The Jordan–Wigner solution of the transverse-field Ising model on an open chain of four sites

Each site has a spin ½ with Pauli matrices X, Y, Z, and a string is a product of these. Enclose the lowest eigenvalue E₀ of
  (a) H = −3X₁X₂ + X₂X₃ − 3X₃X₄ − Z₁ − Z₂ − Z₃ − Z₄
  (b) H = −3X₁X₂ − 3X₂X₃ − 3X₃X₄ − Z₁ − Z₂ − Z₃ − Z₄
  (c) H = 2X₁X₂ − X₂X₃ + 2X₃X₄ − Z₁ − Z₂ − Z₃ − Z₄
  (d) H = X₁X₂ + X₂X₃ + X₃X₄ − 2Z₁ − Z₂ − Z₃ − 2Z₄

Bounds, including intermediate ones, are rounded outwards (lower ones down, upper ones up). Percentages come from the rounded numbers as printed.

(a) Let aⱼ = Z₁⋯Zⱼ₋₁Xⱼ and bⱼ = Z₁⋯Zⱼ₋₁Yⱼ, which all anticommute and square to 1. Then X₁X₂ = ia₂b₁, X₂X₃ = ia₃b₂, X₃X₄ = ia₄b₃, Z₁ = −ia₁b₁, Z₂ = −ia₂b₂, Z₃ = −ia₃b₃, Z₄ = −ia₄b₄. So H = Σ Mⱼₖ iaⱼbₖ. Rotating the a's and the b's separately makes M diagonal, so the levels are Σ ±ε over its singular values ε.

Here M = [[1, 0, 0, 0], [−3, 1, 0, 0], [0, 1, 1, 0], [0, 0, −3, 1]] and MMᵀ = [[1, −3, 0, 0], [−3, 10, 1, 0], [0, 1, 2, −3], [0, 0, −3, 10]], with characteristic polynomial x⁴ − 23x³ + 143x² − 122x + 1 = (x − 1)(x³ − 22x² + 121x − 1). Its roots x = ε² give
  ε² = 1, so ε = 1
  0.09 < ε < 0.1, where x³ − 22x² + 121x − 1 goes from about −0.021 to 0.21
  3.27 < ε < 3.28, where it goes from about 0.0085 to −0.37
  3.36 < ε < 3.37, where it goes from about −0.053 to 0.45
The lowest level is at least −0.1 − 1 − 3.28 − 3.37 = −7.75 and at most −7.720.

So −7.750 ≤ E₀ ≤ −7.720, and the gap 2ε to the next level is at least 0.18. The term-by-term bound, −11, is 42% deeper than this lower bound.

(b) Here M = [[1, 0, 0, 0], [−3, 1, 0, 0], [0, −3, 1, 0], [0, 0, −3, 1]] and MMᵀ = [[1, −3, 0, 0], [−3, 10, −3, 0], [0, −3, 10, −3], [0, 0, −3, 10]], with characteristic polynomial x⁴ − 31x³ + 303x² − 922x + 1. Its roots x = ε² give
  0.03 < ε < 0.04, where it goes from about 0.17 to −0.47
  2.47 < ε < 2.48, where it goes from about −0.20 to 11
  3.23 < ε < 3.24, where it goes from about 6.6 to −5.1
  3.79 < ε < 3.8, where it goes from about −29 to 5.8
The lowest level is at least −0.04 − 2.48 − 3.24 − 3.8 = −9.56 and at most −9.520.

So −9.560 ≤ E₀ ≤ −9.520, and the gap 2ε to the next level is at least 0.06. The term-by-term bound, −13, is 36% deeper than this lower bound.

(c) Here M = [[1, 0, 0, 0], [2, 1, 0, 0], [0, −1, 1, 0], [0, 0, 2, 1]] and MMᵀ = [[1, 2, 0, 0], [2, 5, −1, 0], [0, −1, 2, 2], [0, 0, 2, 5]], with characteristic polynomial x⁴ − 13x³ + 48x² − 37x + 1 = (x − 1)(x³ − 12x² + 36x − 1). Its roots x = ε² give
  ε² = 1, so ε = 1
  0.16 < ε < 0.17, where x³ − 12x² + 36x − 1 goes from about −0.086 to 0.030
  2.36 < ε < 2.37, where it goes from about 0.032 to −0.18
  2.52 < ε < 2.53, where it goes from about −0.22 to 0.029
The lowest level is at least −0.17 − 1 − 2.37 − 2.53 = −6.07 and at most −6.040.

So −6.070 ≤ E₀ ≤ −6.040, and the gap 2ε to the next level is at least 0.32. The term-by-term bound, −9, is 48% deeper than this lower bound.

(d) Here M = [[2, 0, 0, 0], [1, 1, 0, 0], [0, 1, 1, 0], [0, 0, 1, 2]] and MMᵀ = [[4, 2, 0, 0], [2, 2, 1, 0], [0, 1, 2, 1], [0, 0, 1, 5]], with characteristic polynomial x⁴ − 13x³ + 54x² − 73x + 16. Its roots x = ε² give
  0.51 < ε < 0.52, where it goes from about 0.44 to −0.043
  1.45 < ε < 1.46, where it goes from about −0.058 to 0.49
  2.27 < ε < 2.28, where it goes from about 0.013 to −0.18
  2.33 < ε < 2.34, where it goes from about −0.19 to 0.035
The lowest level is at least −0.52 − 1.46 − 2.28 − 2.34 = −6.6 and at most −6.560.

So −6.600 ≤ E₀ ≤ −6.560, and the gap 2ε to the next level is at least 1.02. The term-by-term bound, −9, is 36% deeper than this lower bound.